Partition function of an Ising spin glass on a sawtooth ring of 6 triangles

Spins σ = ±1 on sites a to l have H = −ΣJσσ′ over 18 bonds.
J = 1: ab, gi, ij, kl
J = −1: bc, cd, ce, hi, ik
J = 2: ac, ak, al, de, ef, gh, jk
J = −2: eg, fg
Bound ln Z at kT = 2.

Bounds are rounded outwards (lower ones down, upper ones up), and the gaps between them come from the printed numbers.

As a trial state, keep only the tree ac, ak, al, bc, ce, de, ef, eg, gh, ij, jk. Correlations multiply along it, with t₁ = tanh(1/2) = 0.46212 and t₂ = tanh(1) = 0.76159, so the other bonds' J⟨σσ⟩ are: ab via c, −t₁t₂; cd via e, t₁t₂; fg via e, 2t₂²; gi via ecakj, t₁²t₂⁴; hi via gecakj, −t₁²t₂⁵; ik via j, −t₁t₂; kl via a, t₂². Gibbs–Bogoliubov adds (−t₁t₂ + 3t₂² + t₁²t₂⁴ − t₁²t₂⁵)/T to 12 ln 2 + 8 ln cosh(1) + 3 ln cosh(1/2), so ln Z ≥ 12.850. Retuning the tree's correlations gives 13.311, with bc moving most, to −0.13.

If a random tree contains each bond with probability ρ, then H is the mean of tree models with couplings J/ρ, and convexity bounds ln Z from above. With the two trees
ab, ac, cd, de, ef, fg, gh, gi, ij, ik, kl
ac, ak, al, bc, ce, de, eg, fg, gh, hi, jk
equally likely, ln Z ≤ 12 ln 2 + (17/2) ln cosh(1) + (5/2) ln cosh(2) ≤ 15.318. Weighting all spanning trees by Π|J| makes ρ = |J| times the effective resistance: it runs from about 0.48 on ce to about 0.77 on de. The unrounded values give 15.212.

Any n sites can hold Σρ ≤ n − 1, and within that limit the best ρ evens out |J|/ρ. Taking the densest part each time, and then contracting it, gives ef, eg, fg, with Σ|J| = 6 for two tree bonds; then ak, al, kl, with Σ|J| = 5 for two tree bonds; then ac, cd, ce, de, gh, gi, hi, ij, ik, jk, with Σ|J| = 14 for six tree bonds; then ab, bc, with Σ|J| = 2 for one tree bond. So ln Z ≤ 12 ln 2 + 2 ln cosh(3/2) + 2 ln cosh(5/4) + 6 ln cosh(7/6) + ln cosh(1) ≤ 15.131, whatever the signs.

Splitting Z by the relative signs of some spins merges them into one, which feels the sum of their fields. Each line bounds one branch's ln Z with its own best ρ, after any constant ΣJσσ′/T among the merged spins.
g = h: field −2e − 2f; 1 + 11 ln 2 + 2 ln cosh(3/2) + 2 ln cosh(5/4) + 6 ln cosh(1) ≤ 14.2097
g = −h: field −2e − 2f + 2i; −1 + 11 ln 2 + 2 ln cosh(3/2) + 2 ln cosh(5/4) + 5 ln cosh(6/5) + ln cosh(1) ≤ 13.0093
g = h = f: field 0; 10 ln 2 + 2 ln cosh(5/4) + 6 ln cosh(1) ≤ 10.8057
g = h = −f: field −4e; 2 + 10 ln 2 + ln cosh(2) + 2 ln cosh(5/4) + 6 ln cosh(1) ≤ 14.1307
g = −h = f: field 2i; −2 + 10 ln 2 + 2 ln cosh(5/4) + 7 ln cosh(1) ≤ 9.2395
g = −h = −f: field −4e + 2i; 10 ln 2 + ln cosh(2) + 2 ln cosh(5/4) + 5 ln cosh(6/5) + ln cosh(1) ≤ 12.9302
g = h = f = e: field −c + 2d; 9 ln 2 + 2 ln cosh(5/4) + 6 ln cosh(1) ≤ 10.113
g = h = f = −e: field c − 2d; 9 ln 2 + 2 ln cosh(5/4) + 6 ln cosh(1) ≤ 10.113
g = h = −f = e: field −c + 2d; 9 ln 2 + 2 ln cosh(5/4) + 6 ln cosh(1) ≤ 10.113
g = h = −f = −e: field c − 2d; 4 + 9 ln 2 + 2 ln cosh(5/4) + 6 ln cosh(1) ≤ 14.113
g = −h = f = e: field −c + 2d + 2i; −2 + 9 ln 2 + 2 ln cosh(5/4) + 5 ln cosh(6/5) + ln cosh(1) ≤ 8.913
g = −h = f = −e: field c − 2d + 2i; −2 + 9 ln 2 + 2 ln cosh(5/4) + 5 ln cosh(6/5) + ln cosh(1) ≤ 8.913
g = −h = −f = e: field −c + 2d + 2i; −2 + 9 ln 2 + 2 ln cosh(5/4) + 5 ln cosh(6/5) + ln cosh(1) ≤ 8.913
g = −h = −f = −e: field c − 2d + 2i; 2 + 9 ln 2 + 2 ln cosh(5/4) + 5 ln cosh(6/5) + ln cosh(1) ≤ 12.913
The table sums Z over these branches and those of further splits, giving each its own retuned tree for the lower bound. The spins are picked greedily for the upper bound, in an untimed search. Gaps are relative to ln Z − 12 ln 2, which by enumeration is 5.200.
spins merged | ln Z ≥ | ln Z ≤ | gap | time
gh | 13.361 | 14.473 | 21% | 0.1 s
ghf | 13.377 | 14.427 | 20% | 0.2 s
ghfe | 13.377 | 14.430 | 20% | 0.3 s
ghfed | 13.398 | 14.383 | 19% | 0.5 s
ghfeda | 13.447 | 14.361 | 18% | 0.9 s
ghfedab | 13.458 | 14.024 | 11% | 2 s
ghfedabk | 13.468 | 13.881 | 7.9% | 2 s

Of six rings of 3 bonds, abc, ghi and ijk are frustrated. Enumeration gives the levels −21 (×8), −19 (×12), −17 (×12), −15 (×58), … and ln Z = 13.518. Bethe's choice ρ = 1 gives 13.303, which the bounds already show to be too low. At other temperatures, without branching, ln Z is bounded as follows.
T | tree ≥ | exact | reweighted ≤
8 | 8.61 | 8.68 | 8.84
4 | 9.59 | 9.76 | 10.29
1 | 23.16 | 23.31 | 27.79
1/2 | 44.08 | 44.11 | 54.70